Spin-polarized electrons in the n = 3 Landau level at ν = 1/3 with Coulomb repulsion: bounds in the thermodynamic limit

Spin-polarized electrons are restricted to the n = 3 Landau level of the infinite plane, at filling ν = 1/3. In units of the magnetic length ℓ and e²/ℓ, the potential's Fourier transform is 2πf(q)/q with f = 1, the level's form factor is F(q) exp(−q²/4) with F = 1 − (3/2) q² + (3/8) q⁴ − (1/48) q⁶, and a uniform background cancels the q = 0 term. Bound e, the least energy per particle of a translation-invariant state.

Bounds are rounded outwards (lower ones down, upper ones up). Gaps come from the printed numbers.

A full level has the exchange energy −X, with X = ½∫ f F² exp(−q²/2) dq ≈ 0.35984 (rounded up), and uniform Hartree–Fock has e₀ = −νX ≈ −0.1199. Fourier components b_G of the local filling add Σ b_G² U(G)/(2ν), where U is the direct minus the exchange potential. These periodic states (the crystals are triangular), averaged over translations, bound e from above. Each shows its first shells with |b_G| > 0.002, with U at the unrounded G, and r collects the other shells and the rounding.
Stripes of wave number 0.9, G ≈ 0.90, 1.80, 3.60: e₀ + (3/2)·[2·0.276²·(−0.439) + 2·0.138²·(−0.341) + 2·0.069²·(−0.293) + r] ≤ −0.248, with r ≈ −0.003.
Electron crystal, G ≈ 1.56, 2.69, 3.11: e₀ + (3/2)·[6·0.182²·(−0.313) + 6·0.055²·(−0.310) + 6·0.029²·(−0.304) + r] ≤ −0.224, with r ≈ −6×10⁻⁵.
Two-electron bubbles, G ≈ 1.10, 1.90, 2.20: e₀ + (3/2)·[6·0.172²·(−0.382) + 6·0.013²·(−0.349) + 6·0.021²·(−0.347) + r] ≤ −0.242, with r ≈ −0.0124.
Three-electron bubbles, G ≈ 0.90, 1.56, 1.80: e₀ + (3/2)·[6·0.170²·(−0.439) + 6·0.006²·(−0.313) + 6·0.027²·(−0.340) + r] ≤ −0.2566, with r ≈ −0.0135.

The pair projector on relative angular momentum m has the Fourier transform 4π L_m(q²) exp(−q²/2), with Laguerre's L_m. A positive-definite interaction costs at least its Hartree energy less its self-energy, which for that projector is ν − (−1)^m per particle. Pairs with even m don't occur, so their energies can be changed freely, and the others can be lowered. So add any pair energies w_m with w_m ≤ 0 for odd m and P(q) = f F² + 2q Σ w_m L_m(q²) ≥ 0 for q ≥ 0. Then e ≥ −X − (2/3) Σ_even w_m + (4/3) Σ_odd w_m.
With w₀, …, w₈ = −0.047, 0, −0.0297, 0, −0.0225, −0.0067, −0.0414, −0.0064, 0, Σ w_m L_m(x) = −0.1537 + 0.4761 x − 0.9871 x²/2! + 1.209 x³/3! − 0.901 x⁴/4! + 0.3895 x⁵/5! − 0.0862 x⁶/6! + 0.0064 x⁷/7!, at x = q². An exact root count shows P ≥ 0, with local minima of 0.00011 at q ≈ 0.92, 0.00075 at q ≈ 2.23, 0.013 at q ≈ 3.31 and 1.7 at q ≈ 4.53. So e ≥ −0.35984 + (−2/3)·(−0.1406) + (4/3)·(−0.0131) ≥ −0.2836.

The table gives the best such bound, with w_m to six places, as more m are used, so its rows are separate certificates that can beat the more coarsely rounded working above. It also describes the dual optimum (uncertified): the rings where P = 0, which carry all its structure factor, and its pairs per particle in each channel, which would be 2/3 without correlations.
m ≤ | e ≥ | gap | first rings, q | pairs, m = 1, 3, … | time
0 | −0.3599 | 76% | – | – | 30 ms
2 | −0.3599 | 76% | – | – | 0.2 s
4 | −0.3599 | 76% | – | – | 70 ms
6 | −0.3599 | 76% | – | – | 80 ms
8 | −0.2835 | 20% | 0.92, 2.23, 3.31 | 0.93, 0.17, 0, 0 | 0.2 s
12 | −0.2817 | 18% | 0.92, 2.31, 3.26 | 1.00, 0, 0, 0 | 0.2 s
20 | −0.2816 | 18% | 0.92, 2.30, 3.22 | 1.00, 0, 0, 0 | 0.6 s
32 | −0.2816 | 18% | 0.92, 2.30, 3.20 | 1.00, 0, 0, 0 | 1 s
So −0.2816 ≤ e ≤ −0.2566, with the lower bound from the row m ≤ 20, whose own certificate isn't printed. Gaps are shares of e₀ − (−0.2566) = 0.1367, and include the trial state's error.

Other fillings, with m ≤ 20:
ν | e ≥ | e ≤ | best state tried
1/6 | −0.2389 | −0.2165 | two-electron bubbles
1/4 | −0.2624 | −0.2405 | two-electron bubbles
2/5 | −0.2928 | −0.2624 | three-electron bubbles
1/2 | −0.3075 | −0.2795 | stripes of wave number 0.85